Binary alloy on the bcc lattice, with V₁, V₃, V₄ and V₅

The infinite bcc lattice consists of the integer points (x, y, z) with all three coordinates even or all odd, with metric R² = x² + y² + z². Each site has an occupation n = 0 or 1, and H = Σ V nᵢnⱼ, counting each pair once, with couplings labelled by symmetry class. A solute atom has n = 1, and a host atom n = 0.

class | R² | example | pairs per site
1 | 3 | (0,0,0) to (1,1,1) | 4
3 | 8 | (0,0,0) to (2,2,0) | 6
4 | 11 | (0,0,0) to (3,1,1) | 12
5 | 12 | (0,0,0) to (2,2,2) | 4

Bound the least energy per site E₀ at each concentration θ from 0 to 1/2, for (V₁, V₃, V₄, V₅) = (20, 5, 6, −9), (6, 1, 1, 2), (5, 1, 1, 5) and (6, 3, 1, 1).

With spatial averages θ = ⟨n⟩ and P = ⟨nᵢnⱼ⟩, the energy per site is E = 4V₁P₁ + 6V₃P₃ + 12V₄P₄ + 4V₅P₅. An inequality that holds in every state of a small cluster can be averaged over all the cluster's symmetry images. That makes it a linear constraint on these moments in any configuration, periodic or not. Below, a, b, c, … are the values on a cluster's sites, in order, and brackets give the classes of their pairs. Coexisting domains of two structures attain the chord between their points (θ, E). Kanamori's method proves a chord to be E₀ by writing E minus the chord as a sum of nonnegative terms.

For (20, 5, 6, −9), E = 80P₁ + 30P₃ + 72P₄ − 36P₅. A search of periodic cells suggests these structures, with moments (θ, P₁, P₃, P₄, P₅):
I: the pure host; (0, 0, 0, 0, 0); E = 0
II: solute atoms only at (0,0,0), with periods (2,2,2), (2,−2,2), (−2,2,2) (8-site cell, space group Im-3m); (1/8, 0, 0, 0, 1/8); E = −9/2
III: solute atoms only at (0,0,0), with periods (0,2,0), (2,0,2), (2,0,−2) (4-site cell, space group P4/mmm); (1/4, 0, 1/12, 0, 1/4); E = −13/2
IV: solute atoms only at (0,0,0), (2,0,0), (0,2,0), with periods (2,2,2), (2,−2,2), (−2,2,2) (8-site cell, space group Im-3m); (3/8, 0, 1/4, 0, 3/8); E = −6
V: solute atoms only where x ≡ 0 mod 2 (2-site cell, B2 order); (1/2, 0, 1/2, 0, 1/2); E = −3

On the pair a (0,0,0), b (2,2,2) [in class 5], L₁ = ⟨a(1−b)⟩ = θ − P₅ ≥ 0.
Chord I–II is exact, as E + 36θ = 36L₁ + 80P₁ + 30P₃ + 72P₄ ≥ 0.
On the 9-site cluster a (1,1,−1), b (0,0,0), c (2,0,0), d (0,2,0), e (1,−1,1), f (1,1,1), g (3,1,1), k (0,0,2), l (2,2,2) [ab, ac, ad, be, bf, ce, cf, cg, df, ek, fk, fl, gl in class 1; af, bc, bd, bk, ef, fg in a further class 2, with R² = 4; ae, ag, cd, ck, cl, dk, dl, eg, kl in 3; ak, al, bg, de, dg, el, gk in 4; bl in 5], the integer N = a−b+c+d+e+f+g+k+2l has ⟨N⟩ = 8θ and ⟨N²⟩ = 12θ + 18P₁ + 24P₃ + 14P₄ − 4P₅, so (N−1)(N−2) ≥ 0 gives L₂ = 1 − 6θ + 9P₁ + 12P₃ + 7P₄ − 2P₅ ≥ 0.
Chord II–III is exact, as E − (−16θ − 5/2) = 31L₁ + (5/2)L₂ + (115/2)P₁ + (109/2)P₄ ≥ 0.
On the sites of L₂, N = a−b+c+d+e+f+g+k+2l has ⟨N⟩ = 8θ and ⟨N²⟩ = 12θ + 18P₁ + 24P₃ + 14P₄ − 4P₅, so (N−2)(N−3) ≥ 0 gives L₃ = 3 − 14θ + 9P₁ + 12P₃ + 7P₄ − 2P₅ ≥ 0.
Chord III–IV is exact, as E − (4θ − 15/2) = 31L₁ + (5/2)L₃ + (115/2)P₁ + (109/2)P₄ ≥ 0.
On the tetrahedron a (0,0,0), b (2,2,0), c (−1,1,1), d (1,1,3) [ac in 1; ab, cd in 3; ad, bc, bd in 4], N = a+b+c+d has ⟨N⟩ = 4θ and ⟨N²⟩ = 4θ + 2P₁ + 4P₃ + 6P₄, so (N−1)(N−2) ≥ 0 gives L₄ = 1 − 4θ + P₁ + 2P₃ + 3P₄ ≥ 0.
Chord IV–V is exact, as E − (24θ − 15) = 36L₁ + 15L₄ + 65P₁ + 27P₄ ≥ 0.

The formation energies E − 146θ are −91/4 (II), −43 (III), −243/4 (IV) and −76 (V). A linear program at fixed θ also bounds E₀, starting from the range that the one-site moment leaves each term alone (Fréchet's inequalities). The table gives its bound at the θ of II, III, IV and V as larger clusters are admitted, and the worst gap there, relative to the 79/2 by which V beats a random arrangement with the same θ, which has E = 73/2.

θ | 1/8 | 1/4 | 3/8 | 1/2 | gap
each term alone (Fréchet) | −9/2 | −9 | −27/2 | −18 | 38%
plus L on ≤ 4 sites | −9/2 | −9 | −6 | −3 | 6.3%
plus L on ≤ 9 sites | −9/2 | −13/2 | −6 | −3 | 0

For (6, 1, 1, 2), E = 24P₁ + 6P₃ + 12P₄ + 8P₅. The candidates are:
I: θ = 0, E = 0
VI: solute atoms only at (0,0,0), with periods (2,0,0), (0,4,0), (0,0,4) (8-site cell, space group P4/mmm); (1/8, 0, 0, 0, 0); E = 0
VII: solute atoms only where z ≡ 0 mod 4 (4-site cell, space group P4/mmm); (1/4, 0, 1/12, 0, 0); E = 1/2
VIII: solute atoms only where z ≡ 0 mod 3 (3-site cell, C11b order); (1/3, 0, 1/9, 1/9, 0); E = 2
V: θ = 1/2, E = 7

Chord I–VI is exact, as E = 24P₁ + 6P₃ + 12P₄ + 8P₅ ≥ 0.
On a (1,1,−1), b (0,0,0), c (2,2,0), d (1,−1,1), e (−1,1,1), f (2,0,2), g (0,2,2) [ab, ac, bd, be, df, eg in 1; ad, ae, bc, bf, bg, cf, cg, de, fg in 3; af, ag, cd, ce, dg, ef in 4], N = a+b+c+d+e+f+g has ⟨N⟩ = 7θ and ⟨N²⟩ = 7θ + 12P₁ + 18P₃ + 12P₄, so (N−1)(N−2) ≥ 0 gives L₅ = 1 − 7θ + 6P₁ + 9P₃ + 6P₄ ≥ 0.
On a (0,0,−2), b (2,0,−2), c (−1,−1,−1), d (1,−1,−1), e (−1,1,−1), f (1,1,−1), g (0,−2,0), k (2,−2,0), l (0,0,0), m (2,0,0), o (0,2,0), p (2,2,0), r (−1,−1,1), s (1,−1,1), t (−1,1,1), u (1,1,1), v (0,0,2), w (2,0,2), add these lines, whose means follow the arrows:
  8l − 8(c + d + e + f + r + s + t + u) − 12(a + g + m + o + v) → −116θ
  6(ac + ad + ae + af + cg + dg + dm + eo + fm + fo + gr + gs + ms + mu + ot + ou + rv + sv + tv + uv) + 4(bd + bf + dk + fp + ks + pu + sw + uw) → 152P₁
  12(am + gm + mo + mv) + 8(ag + ao + cf + cs + ct + de + dr + du + er + eu + fs + ft + gv + ov + ru + st) + bk + bp + kw + pw → 180P₃
  6(ar + as + at + au + cm + co + cv + do + dv + eg + em + ev + fg + fv + gt + gu + mr + mt + or + os) + 4(bc + be + ck + ep + kr + pt + rw + tw) → 152P₄
  2(ak + ap + bg + bo + gw + kv + ow + pv) → 16P₅
  4(ab + gk + op + vw) + 2(bm + km + mp + mw) − 4(al + gl + lo + lv) − 8lm → 0, in class 2
  8(av + go) − 8(bw + kp) → 0, in a further class 6, with R² = 16
Over 2¹⁸ states the least sum is −16, so L₆ = 4 − 29θ + 38P₁ + 45P₃ + 38P₄ + 4P₅ ≥ 0.
Chord VI–VII is not proved: E − (4θ − 5/9) = (1/9)L₅ + (1/9)L₆ + (172/9)P₁ + (64/9)P₄ + (68/9)P₅ ≥ 0 falls 1/18 short, at moments (1/6, 0, 1/54, 0, 0) for which no structure was found.
On the tetrahedron a (1,1,−1), b (0,2,0), c (−1,−1,1), d (2,0,2) [ab in 1; ad, bc, cd in 4; ac, bd in 5], N = a+b+c+d has ⟨N⟩ = 4θ and ⟨N²⟩ = 4θ + 2P₁ + 6P₄ + 4P₅, so (N−1)(N−2) ≥ 0 gives L₇ = 1 − 4θ + P₁ + 3P₄ + 2P₅ ≥ 0.
On a (−1,−1,−1), b (2,0,0), c (0,2,0), d (1,1,1), e (0,0,2) [bd, cd, de in 1; bc, be, ce in 3; ab, ac, ae in 4; ad in 5], N = a+b+c+d+e has ⟨N⟩ = 5θ and ⟨N²⟩ = 5θ + 6P₁ + 6P₃ + 6P₄ + 2P₅, so (N−1)(N−2) ≥ 0 gives L₈ = 1 − 5θ + 3P₁ + 3P₃ + 3P₄ + P₅ ≥ 0.
Chord VII–VIII is exact, as E − (18θ − 4) = 2L₇ + 2L₈ + 16P₁ + 2P₅ ≥ 0.
On (0,0,0), (1,1,1), (2,2,2) [ab, bc in 1; ac in 5], (a+b+c−1)(a+b+c−2) ≥ 0 gives L₉ = 1 − 3θ + 2P₁ + P₅ ≥ 0.
On the tetrahedron a (−1,1,−1), b (0,0,0), c (2,2,0), d (1,1,1) [ab, bd, cd in 1; ad, bc in 3; ac in 4], N = a+b+c+d has ⟨N⟩ = 4θ and ⟨N²⟩ = 4θ + 6P₁ + 4P₃ + 2P₄, so (N−1)(N−2) ≥ 0 gives L₁₀ = 1 − 4θ + 3P₁ + 2P₃ + P₄ ≥ 0.
Chord VIII–V is exact, as E − (30θ − 8) = 3L₇ + 2L₉ + 3L₁₀ + 8P₁ ≥ 0.
The formation energies E − 50θ are −25/4 (VI), −12 (VII), −44/3 (VIII) and −18 (V). At θ = 1/2 the linear program's bound, with Fréchet's inequalities always kept, drops from 7 to 6 without L₉. No other single L matters there.

For (5, 1, 1, 5), E = 20P₁ + 6P₃ + 12P₄ + 20P₅. The candidates are:
I: θ = 0, E = 0
VI: θ = 1/8, E = 0
VII: θ = 1/4, E = 1/2
VIII: θ = 1/3, E = 2
IX: solute atoms only at (1,1,−1), (0,0,0), (0,0,2), (1,1,3), (3,1,3), (0,0,6), with periods (0,2,0), (4,0,0), (1,1,7) (14-site cell, space group C2/m); (3/7, 1/7, 5/42, 4/21, 0); E = 41/7
X: solute atoms only where z ≡ 0, 1 mod 4 (4-site cell, B11 order); (1/2, 1/4, 1/6, 1/4, 0); E = 9

Chord I–VI is exact, as E = 20P₁ + 6P₃ + 12P₄ + 20P₅ ≥ 0.
Chord VI–VII is not proved: E − (4θ − 5/9) = (1/9)L₅ + (1/9)L₆ + (136/9)P₁ + (64/9)P₄ + (176/9)P₅ ≥ 0 falls 1/18 short, at moments (1/6, 0, 1/54, 0, 0) for which no structure was found.
Chord VII–VIII is exact, as E − (18θ − 4) = 2L₇ + 2L₈ + 12P₁ + 14P₅ ≥ 0.
On the octahedron a (1,1,−1), b (2,0,0), c (0,2,0), d (1,−1,1), e (−1,1,1), f (0,0,2) [ab, ac, bd, ce, df, ef in 1; ad, ae, bc, bf, cf, de in 3; af, be, cd in 4], N = a+b+c+d+e+f has ⟨N⟩ = 6θ and ⟨N²⟩ = 6θ + 12P₁ + 12P₃ + 6P₄, so (N−2)(N−3) ≥ 0 gives L₁₁ = 1 − 4θ + 2P₁ + 2P₃ + P₄ ≥ 0.
Chord VIII–IX is exact, as E − ((81/2)θ − 23/2) = 3L₇ + (11/2)L₉ + 3L₁₁ + (17/2)P₅ ≥ 0.
On the regular tetrahedron a (0,0,0), b (2,2,0), c (2,0,2), d (0,2,2) [all pairs in class 3], N = a+b+c+d has ⟨N⟩ = 4θ and ⟨N²⟩ = 4θ + 12P₃, so (N−1)(N−2) ≥ 0 gives L₁₂ = 1 − 4θ + 6P₃ ≥ 0.
Chord IX–X is exact, as E − (44θ − 13) = 4L₇ + 8L₉ + L₁₂ + 4P₅ ≥ 0.
The formation energies E − 58θ are −29/4 (VI), −14 (VII), −52/3 (VIII), −19 (IX) and −20 (X). At θ = 1/2 the linear program's bound drops from 9 to 29/4 without L₇, 6 without L₉ and 35/4 without L₁₂. No other single L matters there.

For (6, 3, 1, 1), E = 24P₁ + 18P₃ + 12P₄ + 4P₅. The candidates are:
I: θ = 0, E = 0
VI: θ = 1/8, E = 0
XI: solute atoms only where 3x − z ≡ 0 mod 12 (6-site cell, space group C2/m); (1/6, 0, 0, 1/36, 0); E = 1/3
VII: θ = 1/4, E = 3/2
VIII: θ = 1/3, E = 10/3
V: θ = 1/2, E = 11

Chord I–VI is exact, as E = 24P₁ + 18P₃ + 12P₄ + 4P₅ ≥ 0.
On a cluster of 15 sites, optimized weights (not listed), checked on all 2¹⁵ states, give L₁₃ = 3 − 22θ + 30P₁ + 39P₃ + 30P₄ + 4P₅ ≥ 0.
Chord VI–XI is not proved: E − (8θ − 12/11) = (4/11)L₁₃ + (144/11)P₁ + (42/11)P₃ + (12/11)P₄ + (28/11)P₅ ≥ 0 falls 1/11 short, at moments (3/22, 0, 0, 0, 0) for which no structure was found.
Chord XI–VII is exact, as E − (14θ − 2) = 2L₅ + 12P₁ + 4P₅ ≥ 0.
On the sites of L₁₁, N = a+b+c+d+e+f has ⟨N⟩ = 6θ and ⟨N²⟩ = 6θ + 12P₁ + 12P₃ + 6P₄, so (N−1)(N−2) ≥ 0 gives L₁₄ = 1 − 6θ + 6P₁ + 6P₃ + 3P₄ ≥ 0.
Chord VII–VIII is exact, as E − (22θ − 4) = L₇ + 3L₁₄ + 5P₁ + 2P₅ ≥ 0.
Chord VIII–V is exact, as E − (46θ − 12) = L₇ + 2L₉ + 9L₁₁ + P₁ ≥ 0.
The formation energies E − 58θ are −29/4 (VI), −28/3 (XI), −13 (VII), −16 (VIII) and −18 (V). At θ = 1/2 the linear program's bound drops from 11 to 87/8 without L₇, 10 without L₉ and 29/3 without L₁₁. No other single L matters there.

The searches whose results were kept took 2 s.